Bounds on the charge gap of 1,2,4-triazine in the Hubbard model

The molecule is C₃H₃N₃, with the SMILES c1cnncn1. Its six heavy atoms, numbered in that order, have one π orbital each, and the six bonds are 1–2–3–4–5–6 and 1–6. The Hamiltonian is H = −t Σ hᵢⱼ + Σ εᵢnᵢ + U Σ nᵢ↑nᵢ↓, where hᵢⱼ = Σσ (c†ᵢσ cⱼσ + h.c.) hops along a bond. Here t = 1 and U = 6, so energies are in units of t. The site energy εᵢ is −0.5 on nitrogens 3, 4 and 6, and 0 elsewhere.

E(N) is the lowest energy of this finite lattice model with N π electrons and any spin. We bound Δ = E(7) + E(5) − 2E(6), the model's ionization energy less its electron affinity.

Bounds are rounded outwards (lower ones down, upper ones up, after a tiny safety margin that can shift even round values). Differences and percentages come from the printed numbers.

The Hückel levels are −2.279, −1.400, −1.115, 0.615, 0.900 and 1.779, so six free electrons close a shell below a gap of 1.730. Atom by atom, the frontier orbitals are (0.43, 0.57, 0.22, −0.44, −0.49, −0.10) at −1.115 and (0.44, 0.22, −0.57, 0.43, 0.10, −0.49) at 0.615.

energy | N = 5 | N = 6 | N = 7 | second difference
free electrons | −8.473 | −9.588 | −8.973 | 1.730
least interaction energy | 0 | 0 | 6 | 6
best determinant found (upper bounds) | −4.169 | −3.454 | 1.331 | 4.070
Lanczos vector (upper bounds) | −5.066 | −4.158 | 0.434 | 3.684

The Lanczos vectors have spins 1/2, 0 and 1/2. To prove Δ > 0, lower bounds on E(5) and E(7) must add up to more than 2×(−4.158) = −8.316. For each N we minimize ⟨H⟩ over moments for which ⟨A†B⟩ is a positive semidefinite matrix and ⟨A†(Σnᵢ − N)⟩ = 0, and verify the dual solution in interval arithmetic. For N = 5 and 7 every multiplet has a member with total Sᶻ = ½, so that is fixed too. Operators that lead to an impossible sector are set to annihilate the state. Rung 0 draws A and B from 1, cᵢσ, nᵢ, nᵢ↑nᵢ↓, cᵢ↑cᵢ↓ and the spins Sᵢ, and each later rung adds a family, all together with adjoints, spin-rotated images and i ↔ j.

rung | added | most moments | seconds | E(5) ≥ | E(6) ≥ | E(7) ≥ | Δ ≥ | Δ ≤
0 | – | 213 | 0.2 | −8.450 | −9.501 | −2.950 | −3.084 | 14.370
1 | nᵢ↓cᵢ↑ on the 6 atoms | 303 | 0.2 | −6.012 | −4.721 | −0.512 | 1.792 | 4.810
2 | Sᶻᵢcⱼ↑ + S⁻ᵢcⱼ↓ on the 6 bonds | 621 | 0.8 | −5.507 | −4.431 | −0.007 | 2.802 | 4.230
3 | Sᶻᵢcₖ↑ + S⁻ᵢcₖ↓ on the 6 pairs i, k two bonds apart | 1155 | 3.8 | −5.436 | −4.306 | 0.064 | 2.944 | 3.980
4 | Sᵢ×Sⱼ on the 6 bonds | 1197 | 5.6 | −5.436 | −4.306 | 0.064 | 2.944 | 3.980
5 | c†ᵢσ cⱼσ′ and cᵢσ cⱼσ′ on the 6 bonds | 1617 | 9.3 | −5.418 | −4.306 | 0.082 | 2.980 | 3.980
6 | nᵢcⱼ↑ on the 6 bonds | 2175 | 23 | −5.336 | −4.302 | 0.164 | 3.144 | 3.972
7 | three-site density matrices, ρ ⪰ 0 on the 6 connected triples | 2721 | 41 | −5.249 | −4.273 | 0.251 | 3.318 | 3.914

Rung 1 is the first to prove Δ > 0. By the last, six electrons are favoured over both 5 and 7 for every chemical potential between −4.158 + 5.249 = 1.091 and 0.251 + 4.158 = 4.409. From rung 1 on, the interaction provably widens the free gap of 1.730. Rung 3 shows that the determinants' 4.070 is too high. The last brackets on the three energies are 0.183, 0.115 and 0.183 wide, which makes that on Δ 0.596 wide, or 16% of the trial states' |Δ|.

Rung 7 gives these bounds when it is told less about the sector.

rung 7 with | E(5) ≥ | E(6) ≥ | E(7) ≥ | Δ ≥ | Δ ≤
no condition on Sᶻ | −5.330 | −4.273 | 0.170 | 3.156 | 3.914
only ⟨Σnᵢ⟩ = N | −5.330 | −4.273 | 0.170 | 3.156 | 3.914

These are some of the last rung's uncertified moments, with the trial states' in brackets.

moment | N = 5 | N = 6 | N = 7
⟨n₁⟩ | 0.784 (0.775) | 0.990 (0.989) | 1.120 (1.119)
⟨n₂⟩ | 0.781 (0.755) | 0.989 (0.989) | 1.117 (1.090)
⟨n₃⟩ | 0.883 (0.910) | 1.011 (1.011) | 1.218 (1.245)
⟨n₄⟩ | 0.880 (0.881) | 1.010 (1.011) | 1.216 (1.225)
⟨n₅⟩ | 0.798 (0.775) | 0.982 (0.982) | 1.126 (1.097)
⟨n₆⟩ | 0.874 (0.903) | 1.018 (1.018) | 1.202 (1.225)
Σ⟨nᵢ↑nᵢ↓⟩ | 0.237 (0.243) | 0.389 (0.386) | 1.237 (1.244)

For other values of U rung 6 gives:

U | E(5) | E(6) | E(7) | Δ ≥ | trial Δ | Δ ≤
1 | [−7.536, −7.520] | [−8.180, −8.168] | [−7.036, −7.020] | 1.764 | 1.796 | 1.820
2 | [−6.824, −6.754] | [−7.004, −6.959] | [−5.324, −5.254] | 1.770 | 1.910 | 2.000
4 | [−5.899, −5.696] | [−5.316, −5.191] | [−2.399, −2.196] | 2.084 | 2.490 | 2.740
8 | [−4.969, −4.674] | [−3.678, −3.552] | [2.531, 2.826] | 4.666 | 5.256 | 5.508
16 | [−4.274, −3.993] | [−2.619, −2.561] | [11.226, 11.507] | 12.074 | 12.636 | 12.752